Temple's bound for an excited level of H₄³⁺ as a rhombus

Nuclei 1,2 (charge 1) are at height z = 0, 2 from the z axis, at azimuths 0° and 180°; nucleus 3 (charge 1) is at (0,0,2.4); nucleus 4 (charge 1) is at (0,0,−2.4). They are held fixed. An electron in ℝ³, at distances r₁, …, r₄ from them, has H = −½Δ − 1/r₁ − 1/r₂ − 1/r₃ − 1/r₄ in atomic units. We enclose the lowest level E that transforms like z under D₂h, about the centroid, from a trial function's mean ⟨H⟩ and variance σ².

Bounds are rounded outwards (lower ones down, upper ones up), and gaps come from the printed numbers. Each basis's ⟨H⟩ and Eckart's numerator are rounded up, and ρ and Eckart's denominator down.

The point group D₂h makes the sites within {1,2} and {3,4} equivalent. The distances, which the sums use unrounded, are
site | to 1 | to 2 | to 3 | to 4 | others' charge/distance, summed
1 | 0 | 4 | 3.12 | 3.12 | 0.890
3 | 3.12 | 3.12 | 0 | 4.8 | 0.849

All trial functions below have E's symmetry. If ρ is at most the next level of that symmetry, then ⟨(H−E)(H−ρ)⟩ ≥ 0, so E ≥ ⟨H⟩ − σ²/(ρ − ⟨H⟩) once ⟨H⟩ < ρ. Birman–Schwinger with N Sturmian shells on each of the 4 sites and a bounded tail certifies these floors under the first three such levels:
N | lowest | second | third | time
2 | −2.01 | −1.21 | −1.13 | 30 ms
4 | −1.44 | −0.764 | −0.673 | 20 ms
6 | −1.36 | −0.657 | −0.621 | 30 ms
8 | −1.35 | −0.640 | −0.608 | 70 ms
12 | −1.34 | −0.635 | −0.601 | 0.4 s
19 | −1.329 | −0.6336 | −0.5985 | 9.3 s
So take ρ = −0.634.

As a first trial function u, add up
2e^(−0.12rᵢ²) + 10e^(−0.6rᵢ²) + 6e^(−4rᵢ²) for i = 3, and its negative for i = 4.
With T = −½Δ and V = T − H, normalized u has ⟨T⟩ = 0.707, ⟨V⟩ = 1.994, ‖Tu‖² = 1.4726, 2⟨Tu,Vu⟩ = 4.6571 and ⟨V²⟩ = 5.1716. So ⟨H⟩ is in [−1.287, −1.286] and σ² = ‖Hu‖² − ⟨H⟩² ≈ 1.4726 − 4.6571 + 5.1716 − 1.6552, from unrounded integrals, is at most 0.332, which gives E ≥ −1.287 − 0.332/0.652 ≥ −1.80.

Now give each site Gaussians with exponents 0.012×2.5ʲ, j = 0–32 for s, 0–16 for p, 0–7 for d and 2–5 for f, and keep their combinations of that symmetry; the interval integrals take 6.9 s. Temple uses the Ritz vector, and Lehmann's bound is Temple's maximized over the basis, which grows in j or in angular momentum, whichever gives the smaller σ². The split is the percentage of σ² within 0.1 of a site, from 0.1 to 1, and beyond 1 (uncertified).
basis | size | ⟨H⟩ | σ² ≤ | split | Temple | Lehmann | its gap/(−E)
s, j≤4 | 5 | −1.260 | 0.359 | 35/52/13 | −1.84 | −1.44 | 14%
s, j≤7 | 8 | −1.302 | 0.226 | 79/14/7 | −1.65 | −1.42 | 8.9%
s, j≤11 | 12 | −1.3041 | 0.0600 | 66/7/27 | −1.394 | −1.363 | 4.4%
s, j≤16 | 17 | −1.3041 | 0.0242 | 17/15/68 | −1.341 | −1.334 | 2.3%
sp, j≤16 | 51 | −1.32652 | 0.00668 | 60/10/30 | −1.3362 | −1.3317 | 0.39%
sp, j≤21 | 56 | −1.32652 | 0.00333 | 19/21/60 | −1.3314 | −1.3284 | 0.14%
spd, j≤21 | 80 | −1.327382 | 0.000564 | 75/7/18 | −1.32820 | −1.32798 | 0.045%
spd, j≤26 | 85 | −1.327382 | 0.000200 | 29/20/51 | −1.32768 | −1.32755 | 0.013%
spdf, j≤26 | 101 | −1.3274044 | 5.57×10⁻⁵ | 75/6/19 | −1.327485 | −1.327476 | 0.0054%
spdf, j≤32 | 107 | −1.3274044 | 1.86×10⁻⁵ | 23/20/57 | −1.327432 | −1.327423 | 0.0014%
In the last row Temple's bound is 1.86×10⁻⁵/0.693 ≈ 2.7×10⁻⁵ under ⟨H⟩, and beats the Sturmian floor −1.329.

Raising the top exponent from 7.3 to 286 divides σ² by 3.8 and lifts Temple's bound by 0.26, while the unrounded ⟨H⟩ moves by 0.001. In the row s, j≤4, Lehmann's vector cuts Temple's error, measured from −1.3274044, 4.6-fold although only 32% of it is the wanted state; 64% is the last row's second Ritz state, at −0.633.

Leaving out some of the 107 functions moves the two unrounded bounds as follows:
left out | ⟨H⟩ rises by | Lehmann falls by
j>11 | 5.0×10⁻⁶ | 0.0058
exponents up to 0.03 | 1.0×10⁻⁷ | 3.5×10⁻⁷
p | 0.0011 | 0.0013
d | 0.00073 | 0.00034
f | 2.2×10⁻⁵ | 7.7×10⁻⁵
those on {1,2} | 0.00063 | 0.0013
those on {3,4} | 0.11 | 0.043

With ρ = −1.21 from N = 2, Temple's last gap would be 0.00016 in place of 2.7×10⁻⁵. Lehmann's method with two levels under ρ = −0.599 gives E ≥ −1.327423, no gain. Its floor for the second level of this symmetry, with the second Ritz value, puts that level in [−0.63358, −0.63311], which is [0.69382, 0.69432] above E. By Eckart's inequality, at most (⟨H⟩ − E)/(ρ − E) ≤ 1.9×10⁻⁵/0.693 ≤ 2.8×10⁻⁵ of the last Ritz vector's squared norm lies outside the true state. Altogether −1.327423 ≤ E ≤ −1.3274044.